Bound states of a waveguide link with two leads

← A · · · ·
· B · · C ·
D E · · F G
· H I J K ·
← L · M · ·

The lettered columns are 4, 4, 4, 5, 5 and 4 wide, and the rows, from the top, 4, 3, 5, 5 and 5 high. Each arrow continues its row or column to infinity. With hard walls, bound the eigenvalues λₙ of −∇² below the continuum.

Bounds are rounded outwards (lower ones down, upper ones up). Gaps and binding energies come from the printed numbers.

The leads are 4 and 5 wide, so the continuum's edge is π²/25 = 0.3947842. Hersch's method gives each shared border its own number p, and adds p∫ψ² over that border to the energy on one side and −p∫ψ² on the other, which changes nothing in total. Each piece then separates into intervals with these Robin coefficients at their ends (∞ at walls), and λ₁ is at least the lowest piece's level. The table gives each interval's two coefficients and its ground state, with rounded constants and coordinates measured within the piece, and adds up the exact levels, each rounded down.

piece | x ends: ground state | y ends: ground state | level ≥
A | (0.61, ∞): sin(0.593(4−x)) | (−0.38, ∞): sinh(0.329(4−y)) | 0.351 − 0.109 = 0.242
B | (∞, ∞): sin(πx/4) | (−0.6, 0.38): cosh(0.607(3−y) + 0.73) | 0.616 − 0.369 = 0.247
C | (∞, ∞): sin(πx/5) | (−0.47, ∞): sinh(0.385(3−y)) | 0.394 − 0.149 = 0.245
D | (∞, −0.42): sinh(0.382x) | (∞, ∞): sin(πy/5) | −0.147 + 0.394 = 0.247
E | (0.42, ∞): sin(0.555(4−x)) | (−0.27, 0.6): sinh(0.253(5−y) + 0.45) | 0.307 − 0.065 = 0.242
F | (∞, 0.42): sin(0.462x) | (−0.07, 0.47): sin(0.166(5−y) + 0.34) | 0.213 + 0.027 = 0.240
G | (−0.42, ∞): sinh(0.382(4−x)) | (∞, ∞): sin(πy/5) | −0.147 + 0.394 = 0.247
H | (∞, −0.01): sin(0.386x) | (0.29, 0.27): cos(0.300y − 0.77) | 0.149 + 0.090 = 0.239
I | (0.01, −0.36): cosh(0.391x + 0.026) | (∞, ∞): sin(πy/5) | −0.154 + 0.394 = 0.240
J | (0.36, −0.05): sin(0.169x + 0.44) | (0.41, ∞): sin(0.460(5−y)) | 0.028 + 0.211 = 0.239
K | (0.05, ∞): sin(0.343(5−x)) | (∞, 0.07): sin(0.353y) | 0.117 + 0.124 = 0.241
L | (0.39, ∞): sin(0.547(4−x)) | (∞, −0.29): sinh(0.243y) | 0.299 − 0.060 = 0.239
M | (∞, ∞): sin(πx/5) | (∞, −0.41): sinh(0.394y) | 0.394 − 0.156 = 0.238

The lead at L, with p = −0.39, has π²/25 − 0.39² ≥ 0.242 and the lead at A, with p = −0.61, has π²/16 − 0.61² ≥ 0.244. So λ₁ ≥ 0.238.

Cutting off a lead 1.5 widths down with a Robin wall of coefficient κ leaves a tail that costs at least its threshold minus κ². So λₙ is at least the smaller of that and the cut region's n-th level, which finite elements bound by Lehmann–Goerisch. The same functions, with tails that decay at the rate κ, give upper bounds. Binding is the edge minus the upper bound.

n | widest lead's κ | lower | upper | binding/edge | gap/binding
1 | 0.3145 | 0.295825 | 0.295841 | 25.1% | 0.016%
2 | 0.229 | 0.342272 | 0.342302 | 13.3% | 0.057%
3 | 0.1219 | 0.379856 | 0.379893 | 3.77% | 0.25%

Neumann cuts at the arrows' tails (Robin ones in narrower leads) leave level 4 at or above 0.4241, so exactly three levels lie below the edge. The maps give the trial probabilities in percent (uncertified), with the sign of ψ, or ± where both signs matter.

n = 1, with under 1% in the leads:
 · <1  ·  ·  ·  ·
 · <1  ·  ·  1  ·
<1 <1  ·  · 23  3
 ·  1  5 36 25  ·
 · <1  ·  6  ·  ·

n = 2, with under 1% in the leads:
  ·  <1   ·   ·   ·   ·
  ·  <1   ·   ·  +3   ·
 <1  −2   ·   · +38  +8
  ·  −7 −11 −21  ±4   ·
  ·  −1   ·  −5   ·   ·

n = 3, with 11% in the leads:
  ·  <1   ·   ·   ·   ·
  ·  +1   ·   ·  +1   ·
 +5 +18   ·   ·  +5  +1
  · +28  +8  −8  −2   ·
  · +10   ·  −2   ·   ·